# Squares that vanish on the high-spin state: one N–H σ bond and one N–N π bond of trans-diazene

trans-diazene (H₂N₂, SMILES [H]/N=N/[H], with its heavy atoms numbered from the left). Bond lengths in Å: N2–N3 1.23; N3–H4 1.04. We keep 4 electrons in 4 atom-centred combinations of RHF/6-31G* orbitals, and freeze the other 12. They are 1 = p(N2), 2 = p(N3), 3 = sp(N3→H4), 4 = s(H4).

H = Σ h_pq E_pq + ½ Σ (pq|rs) (E_pq E_rs − δ_qr E_ps), where E_pq = a†_p↑ a_q↑ + a†_p↓ a_q↓. It is defined by these rounded integrals, in units of 5 millihartree, with h_pq = h_qp and (pq|rs) = (qp|rs) = (rs|pq). Any others are zero.
h11 = −304, h22 = −398, h33 = −458, h44 = −321, h12 = −29, h34 = −90
(11|11) = 144, (11|22) = 76, (11|33) = 72, (11|44) = 53, (22|22) = 144, (22|33) = 142, (22|44) = 80, (33|33) = 190, (33|44) = 105, (44|44) = 157
(12|12) = 1, (23|23) = 14, (24|24) = 1, (34|34) = 3
(11|12) = −3, (11|34) = −1, (22|12) = −3, (22|34) = −3, (33|12) = −4, (33|34) = 1, (44|12) = −1, (44|34) = 7
(13|23) = −1, (23|24) = 1

Proved bounds are rounded outwards. Means, estimates and other approximate numbers below are rounded one at a time, so a list of them can miss its exact total in the last digit, and one that shows as zero may just be small.

The determinant |↑↑↑↑⟩, with every spin up, is the only one with its spin, so it is an exact eigenstate. Its energy is E₀ = −304 − 398 − 458 − 321 + 76 + 72 + 53 + 142 + 80 + 105 − 1 − 14 − 1 − 3 = −972. Is it the lowest state of 4 electrons, and by how much? The aim is to decide that by writing H − E₀ as a sum of squares |A|² = A†A with nothing left over.

Let E be the lowest energy. Diagonalizing in floating point puts it below E₀, so first prove that.

## A trial state

H is small enough to diagonalize numerically, so we use the ground state and its energy to choose a short trial state, allowing up to seven configurations and 26 determinants in all. For an upper bound, mix these configurations, where |↑↓20⟩ means a†_1↑ a†_2↓ a†_3↑ a†_3↓ acting on the vacuum, and so on:
φ1 = |↑↓↑↓⟩ − |↑↓↓↑⟩ − |↓↑↑↓⟩ + |↓↑↓↑⟩
φ2 = |↑↓20⟩ − |↓↑20⟩
φ3 = |↑↓02⟩ − |↓↑02⟩
φ4 = |02↑↓⟩ − |02↓↑⟩
φ5 = |0220⟩
φ6 = |0202⟩
φ7 = |20↑↓⟩ − |20↓↑⟩
The determinant |↑↓↑↓⟩ has the energy −304 − 398 − 458 − 321 + 76 + 72 + 53 + 142 + 80 + 105 − 1 = −954. By the Slater–Condon rules, the lower triangle of ⟨φi|H + 954|φj⟩ is
φ1: −10
φ2: −374, 34
φ3: −350, 6, 218
φ4: −146, 0, 0, 120
φ5: 0, −78, 0, −192, 116
φ6: 0, 0, −68, −180, 3, 135
φ7: −146, 0, 0, 2, 0, 0, 138
Take ψ = 10 φ1 + 10 φ2 + 6 φ3 + 7 φ4 + 7 φ5 + 5 φ6 + 3 φ7. Then ⟨ψ|H + 954|ψ⟩ = −164973 and ⟨ψ|ψ⟩ = 862, so E ≤ −954 − 164973/862 ≤ −1145.38.

That is at least 173.38 below E₀, so the high-spin state isn't the ground state, and something must be left over. The same squares will then bound how much lower the other spins can be.

## Which squares can appear

The squares must add up to zero in this state, so each A must annihilate it. Write E12 for E_pq with p = 1 and q = 2, n1 = E11 and T12 = E12 + E21. The state has no singlet pair to remove and no room to add one, so P_pp = a_p↓ a_p↑ and P_pq = a_q↓ a_p↑ + a_p↓ a_q↑ annihilate it, and so do their adjoints. No electron can move either, so E_pq − δ_pq annihilates it too. Operators that remove a triplet pair don't, so the repulsion of triplet pairs has to be disposed of in some other way. Between the pairs pq and rs it is (pr|qs) − (ps|qr), with the lower triangle
12: 75
13: 0, 72
14: 0, −1, 53
23: 0, −3, 0, 128
24: 0, 0, −1, −4, 79
34: 0, 0, 0, 0, 0, 102

## Cancelling the triplet repulsion

Each electron has three partners, so for any symmetric matrix λ we may subtract λ(1) + λ(2) from the repulsion of every pair if we add 3 λ to h. The least-squares choice is λ = (v − tr v/6)/2, where v_pq = Σ_r ((pq|rr) − (pr|rq)) is the mean field. Rounded, it is
λ11 = 15, λ22 = 56, λ33 = 66, λ44 = 32, λ12 = −2, λ34 = −3

That leaves a much smaller triplet repulsion w,
12: 4
13: 0, −9
14: 0, 2, 6
23: 0, −1, 0, 6
24: 0, 0, 1, −1, −9
34: 0, 0, 0, 0, 0, 4
Take w_pq,rs to be antisymmetric in p, q and in r, s. Up to one-electron terms, this repulsion is ¼ Σ w_pq,rs (E_rp − δ_rp)†(E_qs − δ_qs), summed over all four indices, which is a quadratic form in operators that annihilate the state. Its lowest eigenvalue is at least −4.86, so it becomes a sum of squares when 4.86 Σ |E_pq − δ_pq|² is added. That sum is four times the number of singlet pairs, so 19.44 comes off the energy of every singlet pair. The one-electron terms, ¾ Σ w_pr,qr E_pq, are 0.75 n1 + 0.75 n2 + 0.75 n3 + 0.75 n4 + 0.75 T34, and they join h.

What remains is H − E₀ ≥ Σ M_xy P_x†P_y + f. Between the pairs pq and rs, M is half of (pr|qs) + (ps|qr) for the shifted repulsion, less 19.44 on the diagonal for each P_pp and 9.72 for each P_pq, as those have the squared norm 2:
P11: 94.56
P22: 1, 12.56
P33: 0, 14, 38.56
P44: 0, 1, 3, 73.56
P12: −1, −1, −1, 0, −6.72
P13: 0, 0, 0, 0, 0, −14.22
P14: 0, 0, 0, 0, 0, 1, −6.72
P23: 0, 0, 0, 0, 0, −1.5, 0, 7.28
P24: 0, 0, 0, 0, 0, 0, 0.5, 0.5, −13.22
P34: 0, 1, 4, 10, 0, 0, 0, 0, 0, −4.72
The one-electron part f vanishes in the high-spin state. With its highest level taken as zero, it is
f = 74 − 34 n1 − 5 n2 − 35 n3 − 35 T12 − 98.25 T34

## Paying for the one-electron part

Let N_s = Σ |P_pp|² + ½ Σ_{p<q} |P_pq|² count the singlet pairs. It equals (6 − S(S + 1))/2 for total spin S, and so does the same sum for the adjoints. Call the margin of a matrix the largest γ for which its quadratic form is still a sum of squares after subtracting γ N_s. It is the lowest eigenvalue between normalized pairs, which we round down and check exactly. M has the margin −28.91, but f favours pairing the electrons in its lowest eigenvectors, and has to be paid for first.

The squares of the adjoints supply one-electron terms. For different p, q and r,
P_pp P_pp† − P_pp† P_pp = 1 − n_p
P_pq P_pq† − P_pq† P_pq = 2 − n_p − n_q
P_pq P_pp† − P_pp† P_pq = −E_pq
P_rq P_rp† − P_rp† P_rq = −E_pq
So look for a symmetric Q with Σ Q_xy (P_y P_x† − P_x† P_y) = f, up to a multiple of the fixed number of electrons. Then what remains is Σ Q_xy P_y P_x† + Σ (M − Q)_xy P_x†P_y. The simplest solution pays for each level with its own P_pp, and for each hop with the P_pp of the lower of its two orbitals:
Q(P11, P11) = 34, Q(P22, P22) = 5, Q(P33, P33) = 35, Q(P11, P12) = 35, Q(P33, P34) = 98.25
Q has the margin −122.55 and M − Q has −137.89, so H − E₀ ≥ −260.44 N_s.

There are more unknowns than equations, so the other pairs can share the load. A numerical search for the largest total margin reaches about −90.84 (computed, not proved), and its rounded Q is
Q(P11, P11) = 52.5, Q(P22, P22) = 13.6, Q(P33, P33) = 47.7, Q(P44, P44) = 34.6, Q(P12, P12) = 32.4, Q(P13, P13) = 19.1, Q(P14, P14) = 16.1, Q(P23, P23) = 32, Q(P24, P24) = 13.1, Q(P34, P34) = 22.3, Q(P11, P12) = 21.5, Q(P22, P33) = 5.5, Q(P22, P44) = 4.6, Q(P22, P12) = 14.2, Q(P22, P34) = 3.7, Q(P33, P44) = 40.5, Q(P33, P12) = −0.5, Q(P33, P34) = 32.65, Q(P44, P12) = −0.1, Q(P44, P34) = 27.7, Q(P12, P34) = −0.2, Q(P13, P14) = 17.5, Q(P13, P23) = −0.9, Q(P13, P24) = −0.2, Q(P14, P23) = −0.2, Q(P14, P24) = 0.2, Q(P23, P24) = 20.4
Q has the margin −0.06 and M − Q has −91.02, so H − E₀ ≥ −91.08 N_s.

## Result

So it is proved that the ground state of this Hamiltonian lies between 173.38 and 273.24 below the high-spin state, and that each spin obeys the bound in the table.
The last column comes from diagonalizing in floating point, and isn't part of the proof.

| S | N_s | lower bound on its energy minus E₀ | computed |
| --- | --- | --- | --- |
| 1 | 2 | −182.16 | −142.26 |
| 0 | 3 | −273.24 | −188.09 |

# The same method for one N–H σ bond and one N–N π bond of trans-diazene with its N3–H4 bond stretched to 1.45 Å

trans-diazene (H₂N₂, SMILES [H]/N=N/[H], with its heavy atoms numbered from the left), with its N3–H4 bond stretched from 1.04 to 1.45 Å. Bond lengths in Å: N2–N3 1.23. We keep 4 electrons in 4 atom-centred combinations of RHF/6-31G* orbitals, and freeze the other 12. They are 1 = p(N2), 2 = p(N3), 3 = sp(N3→H4), 4 = s(H4).

H = Σ h_pq E_pq + ½ Σ (pq|rs) (E_pq E_rs − δ_qr E_ps), where E_pq = a†_p↑ a_q↑ + a†_p↓ a_q↓. It is defined by these rounded integrals, in units of 5 millihartree, with h_pq = h_qp and (pq|rs) = (qp|rs) = (rs|pq). Any others are zero.
h11 = −300, h22 = −373, h33 = −397, h44 = −286, h12 = −30, h34 = −40
(11|11) = 144, (11|22) = 76, (11|33) = 73, (11|44) = 48, (22|22) = 145, (22|33) = 134, (22|44) = 65, (33|33) = 162, (33|44) = 79, (44|44) = 140
(12|12) = 1, (23|23) = 10, (34|34) = 2
(11|12) = −3, (11|34) = −2, (22|12) = −3, (22|34) = −4, (33|12) = −3, (33|34) = −2, (44|34) = 2
(13|23) = −1

The determinant |↑↑↑↑⟩, with every spin up, is the only one with its spin, so it is an exact eigenstate. Its energy is E₀ = −300 − 373 − 397 − 286 + 76 + 73 + 48 + 134 + 65 + 79 − 1 − 10 − 2 = −894. Is it the lowest state of 4 electrons, and by how much? The aim is to decide that by writing H − E₀ as a sum of squares |A|² = A†A with nothing left over.

Let E be the lowest energy. Diagonalizing in floating point puts it below E₀, so first prove that.

## A trial state

H is small enough to diagonalize numerically, so we use the ground state and its energy to choose a short trial state, allowing up to seven configurations and 26 determinants in all. For an upper bound, mix these configurations, where |↑↓20⟩ means a†_1↑ a†_2↓ a†_3↑ a†_3↓ acting on the vacuum, and so on:
φ1 = |↑↓↑↓⟩ − |↑↓↓↑⟩ − |↓↑↑↓⟩ + |↓↑↓↑⟩
φ2 = |↑↓20⟩ − |↓↑20⟩
φ3 = |↑↓02⟩ − |↓↑02⟩
φ4 = |20↑↓⟩ − |20↓↑⟩
φ5 = |2020⟩
φ6 = |02↑↓⟩ − |02↓↑⟩
φ7 = |0220⟩
The determinant |↑↓↑↓⟩ has the energy −300 − 373 − 397 − 286 + 76 + 73 + 48 + 134 + 65 + 79 = −881. By the Slater–Condon rules, the lower triangle of ⟨φi|H + 881|φj⟩ is
φ1: −8
φ2: −192, 114
φ3: −176, 4, 158
φ4: −142, 0, 0, 130
φ5: 0, −76, 0, −92, 85
φ6: −142, 0, 0, 2, 0, 132
φ7: 0, −76, 0, 0, 1, −100, 164
Take ψ = 10 φ1 + 8 φ2 + 5 φ3 + 6 φ4 + 6 φ5 + 5 φ6 + 4 φ7. Then ⟨ψ|H + 881|ψ⟩ = −77746 and ⟨ψ|ψ⟩ = 752, so E ≤ −881 − 77746/752 ≤ −984.38.

That is at least 90.38 below E₀, so the high-spin state isn't the ground state, and something must be left over.

## Which squares can appear

The state has no singlet pair to remove and no room to add one, so P_pp = a_p↓ a_p↑ and P_pq = a_q↓ a_p↑ + a_p↓ a_q↑ annihilate it, and so do their adjoints. Operators that remove a triplet pair don't, so the repulsion of triplet pairs has to be disposed of in some other way. Between the pairs pq and rs it is (pr|qs) − (ps|qr), with the lower triangle
12: 75
13: 0, 73
14: 0, −2, 48
23: 0, −2, 0, 124
24: 0, 0, 0, −4, 65
34: 0, 0, 0, 0, 0, 77

## Cancelling the triplet repulsion

Each electron has three partners, so for any symmetric matrix λ we may subtract λ(1) + λ(2) from the repulsion of every pair if we add 3 λ to h. The least-squares choice is λ = (v − tr v/6)/2, where v_pq = Σ_r ((pq|rr) − (pr|rq)) is the mean field. Rounded, it is
λ11 = 21, λ22 = 55, λ33 = 60, λ44 = 18, λ12 = −1, λ34 = −3

That leaves a much smaller triplet repulsion w,
12: −1
13: 0, −8
14: 0, 1, 9
23: 0, −1, 0, 9
24: 0, 0, 1, −1, −8
34: 0, 0, 0, 0, 0, −1
Up to one-electron terms, this repulsion is ¼ Σ w_pq,rs (E_rp − δ_rp)†(E_qs − δ_qs), summed over all four indices, which is a quadratic form in operators that annihilate the state. Its lowest eigenvalue is at least −4.06, so it becomes a sum of squares when 4.06 Σ |E_pq − δ_pq|² is added. That sum is four times the number of singlet pairs, so 16.24 comes off the energy of every singlet pair.

What remains is H − E₀ ≥ Σ M_xy P_x†P_y + f. Between the pairs pq and rs, M is half of (pr|qs) + (ps|qr) for the shifted repulsion, less 16.24 on the diagonal for each P_pp and 8.12 for each P_pq, as those have the squared norm 2:
P11: 85.76
P22: 1, 18.76
P33: 0, 10, 25.76
P44: 0, 0, 2, 87.76
P12: −2, −2, −1, 0, −7.62
P13: 0, 0, 0, 0, 0, −12.12
P14: 0, 0, 0, 0, 0, 0.5, −3.62
P23: 0, 0, 0, 0, 0, −1.5, 0, 6.38
P24: 0, 0, 0, 0, 0, 0, 0.5, −0.5, −12.12
P34: 0, 0, 1, 5, 0, 0, 0, 0, 0, −6.62
The one-electron part f vanishes in the high-spin state. With its highest level taken as zero, it is
f = 62 − 29 n1 − 9 n3 − 24 n4 − 33 T12 − 49 T34

## Paying for the one-electron part

Let N_s = Σ |P_pp|² + ½ Σ_{p<q} |P_pq|² count the singlet pairs. It equals (6 − S(S + 1))/2 for total spin S, and so does the same sum for the adjoints. M has the margin −24.61, but f favours pairing the electrons in its lowest eigenvectors, and has to be paid for first.

The simplest solution pays for each level with its own P_pp, and for each hop with the P_pp of the lower of its two orbitals:
Q(P11, P11) = 29, Q(P33, P33) = 9, Q(P44, P44) = 24, Q(P11, P12) = 33, Q(P44, P34) = 49
Q has the margin −58.33 and M − Q has −48, so H − E₀ ≥ −106.33 N_s.

A numerical search for the largest total margin reaches about −51.19 (computed, not proved), and its rounded Q is
Q(P11, P11) = 46.9, Q(P22, P22) = 13.3, Q(P33, P33) = 19.6, Q(P44, P44) = 40.2, Q(P12, P12) = 8.5, Q(P13, P13) = 5.9, Q(P14, P14) = 6.7, Q(P23, P23) = 11.8, Q(P24, P24) = 5.4, Q(P34, P34) = 10.7, Q(P11, P22) = 18.5, Q(P11, P44) = −0.3, Q(P11, P12) = 19.3, Q(P11, P34) = −0.4, Q(P22, P33) = 3.4, Q(P22, P44) = 1.3, Q(P22, P12) = 9.3, Q(P22, P34) = 1.2, Q(P33, P44) = 27.2, Q(P33, P12) = 0.6, Q(P33, P34) = 14.3, Q(P44, P12) = −0.4, Q(P44, P34) = 20.6, Q(P12, P34) = −0.1, Q(P13, P14) = 6.3, Q(P13, P23) = 2.8, Q(P13, P24) = 0.8, Q(P14, P23) = 4, Q(P14, P24) = 1.6, Q(P23, P24) = 7.8
Q has the margin −0.13 and M − Q has −51.3, so H − E₀ ≥ −51.43 N_s.

## Result

So it is proved that the ground state of this Hamiltonian lies between 90.38 and 154.29 below the high-spin state, and that each spin obeys the bound in the table.
The last column comes from diagonalizing in floating point, and isn't part of the proof.

| S | N_s | lower bound on its energy minus E₀ | computed |
| --- | --- | --- | --- |
| 1 | 2 | −102.86 | −55.52 |
| 0 | 3 | −154.29 | −98.42 |

# The same method for one N–H σ bond and one N–N π bond of trans-diazene with its N3–H4 bond stretched to 2.60 Å

trans-diazene (H₂N₂, SMILES [H]/N=N/[H], with its heavy atoms numbered from the left), with its N3–H4 bond stretched from 1.04 to 2.60 Å. Bond lengths in Å: N2–N3 1.23. We keep 4 electrons in 4 atom-centred combinations of RHF/6-31G* orbitals, and freeze the other 12. They are 1 = pz(N2), 2 = pz(N3), 3 = p(N3→H4), 4 = s(H4).

H = Σ h_pq E_pq + ½ Σ (pq|rs) (E_pq E_rs − δ_qr E_ps), where E_pq = a†_p↑ a_q↑ + a†_p↓ a_q↓. It is defined by these rounded integrals, in units of 5 millihartree, with h_pq = h_qp and (pq|rs) = (qp|rs) = (rs|pq). Any others are zero.
h11 = −294, h22 = −338, h33 = −325, h44 = −216, h12 = −31, h34 = −4
(11|11) = 145, (11|22) = 76, (11|33) = 76, (11|44) = 39, (22|22) = 147, (22|33) = 125, (22|44) = 43, (33|33) = 132, (33|44) = 46, (44|44) = 113
(12|12) = 1, (13|13) = 1, (23|23) = 7, (34|34) = 1
(11|12) = −2, (11|34) = −5, (22|12) = −2, (22|34) = −3, (33|12) = −2, (33|34) = −3, (44|34) = −1

The determinant |↑↑↑↑⟩, with every spin up, is the only one with its spin, so it is an exact eigenstate. Its energy is E₀ = −294 − 338 − 325 − 216 + 76 + 76 + 39 + 125 + 43 + 46 − 1 − 1 − 7 − 1 = −778. Is it the lowest state of 4 electrons, and by how much? The aim is to decide that by writing H − E₀ as a sum of squares |A|² = A†A with nothing left over.

Let E be the lowest energy. Diagonalizing in floating point puts it below E₀, so first prove that.

## A trial state

H is small enough to diagonalize numerically, so we use the ground state and its energy to choose a short trial state, allowing up to seven configurations and 26 determinants in all. For an upper bound, mix these configurations, where |20↑↓⟩ means a†_1↑ a†_1↓ a†_3↑ a†_4↓ acting on the vacuum, and so on:
φ1 = |↑↓↑↓⟩ − |↑↓↓↑⟩ − |↓↑↑↓⟩ + |↓↑↓↑⟩
φ2 = |20↑↓⟩ − |20↓↑⟩
φ3 = |02↑↓⟩ − |02↓↑⟩
φ4 = |↑↓20⟩ − |↓↑20⟩
φ5 = |↑↓02⟩ − |↓↑02⟩
φ6 = |2020⟩
φ7 = |2002⟩
The determinant |↑↓↑↓⟩ has the energy −294 − 338 − 325 − 216 + 76 + 76 + 39 + 125 + 43 + 46 − 1 = −769. By the Slater–Condon rules, the lower triangle of ⟨φi|H + 769|φj⟩ is
φ1: −4
φ2: −140, 122
φ3: −140, 2, 150
φ4: −60, 0, 0, 180
φ5: −52, 0, 0, 2, 118
φ6: 0, −34, 0, −74, 0, 110
φ7: 0, −30, 0, 0, −66, 1, 163
Take ψ = 10 φ1 + 7 φ2 + 5 φ3 + 3 φ4 + 3 φ5 + 3 φ6 + 2 φ7. Then ⟨ψ|H + 769|ψ⟩ = −30872 and ⟨ψ|ψ⟩ = 597, so E ≤ −769 − 30872/597 ≤ −820.71.

That is at least 42.71 below E₀, so the high-spin state isn't the ground state, and something must be left over.

## Which squares can appear

The state has no singlet pair to remove and no room to add one, so P_pp = a_p↓ a_p↑ and P_pq = a_q↓ a_p↑ + a_p↓ a_q↑ annihilate it, and so do their adjoints. Operators that remove a triplet pair don't, so the repulsion of triplet pairs has to be disposed of in some other way. Between the pairs pq and rs it is (pr|qs) − (ps|qr), with the lower triangle
12: 75
13: 0, 75
14: 0, −5, 39
23: 0, −2, 0, 118
24: 0, 0, 0, −3, 43
34: 0, 0, 0, 0, 0, 45

## Cancelling the triplet repulsion

Each electron has three partners, so for any symmetric matrix λ we may subtract λ(1) + λ(2) from the repulsion of every pair if we add 3 λ to h. The least-squares choice is λ = (v − tr v/6)/2, where v_pq = Σ_r ((pq|rr) − (pr|rq)) is the mean field. Rounded, it is
λ11 = 29, λ22 = 52, λ33 = 53, λ44 = −2, λ12 = −1, λ34 = −4

That leaves a much smaller triplet repulsion w,
12: −6
13: 0, −7
14: 0, −1, 12
23: 0, −1, 0, 13
24: 0, 0, 1, 1, −7
34: 0, 0, 0, 0, 0, −6
Up to one-electron terms, this repulsion is ¼ Σ w_pq,rs (E_rp − δ_rp)†(E_qs − δ_qs), summed over all four indices, which is a quadratic form in operators that annihilate the state. Its lowest eigenvalue is at least −3.46, so it becomes a sum of squares when 3.46 Σ |E_pq − δ_pq|² is added. That sum is four times the number of singlet pairs, so 13.84 comes off the energy of every singlet pair. The one-electron terms, ¾ Σ w_pr,qr E_pq, are −0.75 n1 − 0.75 n4, and they join h.

What remains is H − E₀ ≥ Σ M_xy P_x†P_y + f. Between the pairs pq and rs, M is half of (pr|qs) + (ps|qr) for the shifted repulsion, less 13.84 on the diagonal for each P_pp and 6.92 for each P_pq, as those have the squared norm 2:
P11: 73.16
P22: 1, 29.16
P33: 1, 7, 12.16
P44: 0, 0, 1, 103.16
P12: −1, −1, 0, 0, −8.92
P13: 0, 0, 0, 0, 0, −9.42
P14: 0, 0, 0, 0, 0, −0.5, −0.92
P23: 0, 0, 0, 0, 0, −0.5, 0, 6.58
P24: 0, 0, 0, 0, 0, 0, 0.5, 0.5, −10.42
P34: 0, 0, 1, 3, 0, 0, 0, 0, 0, −8.92
The one-electron part f vanishes in the high-spin state. With its highest level taken as zero, it is
f = 114.5 − 41.75 n1 − 16 n2 − 56.75 n4 − 34 T12 − 16 T34

## Paying for the one-electron part

Let N_s = Σ |P_pp|² + ½ Σ_{p<q} |P_pq|² count the singlet pairs. It equals (6 − S(S + 1))/2 for total spin S, and so does the same sum for the adjoints. M has the margin −20.93, but f favours pairing the electrons in its lowest eigenvectors, and has to be paid for first.

The simplest solution pays for each level with its own P_pp, and for each hop with the P_pp of the lower of its two orbitals:
Q(P11, P11) = 41.75, Q(P22, P22) = 16, Q(P44, P44) = 56.75, Q(P11, P12) = 34, Q(P44, P34) = 16
Q has the margin −31.55 and M − Q has −48.52, so H − E₀ ≥ −80.07 N_s.

A numerical search for the largest total margin reaches about −37.74 (computed, not proved), and its rounded Q is
Q(P11, P11) = 43.75, Q(P22, P22) = 16.3, Q(P33, P33) = 0.2, Q(P44, P44) = 59.65, Q(P12, P12) = 4.7, Q(P13, P13) = 4.8, Q(P14, P14) = 9.6, Q(P23, P23) = 11.8, Q(P24, P24) = 4.3, Q(P34, P34) = 4.3, Q(P11, P22) = 13.3, Q(P11, P33) = 2.3, Q(P11, P12) = 13.1, Q(P22, P33) = 1.1, Q(P22, P12) = 7, Q(P33, P12) = 0.8, Q(P44, P34) = 16, Q(P13, P14) = −0.2, Q(P13, P23) = 7.5, Q(P14, P24) = 6.4, Q(P23, P24) = 0.2
Q has the margin 0.01 and M − Q has −37.85, so H − E₀ ≥ −37.84 N_s.

## Result

So it is proved that the ground state of this Hamiltonian lies between 42.71 and 113.52 below the high-spin state, and that each spin obeys the bound in the table.
The last column comes from diagonalizing in floating point, and isn't part of the proof.

| S | N_s | lower bound on its energy minus E₀ | computed |
| --- | --- | --- | --- |
| 1 | 2 | −75.68 | −37.79 |
| 0 | 3 | −113.52 | −45.23 |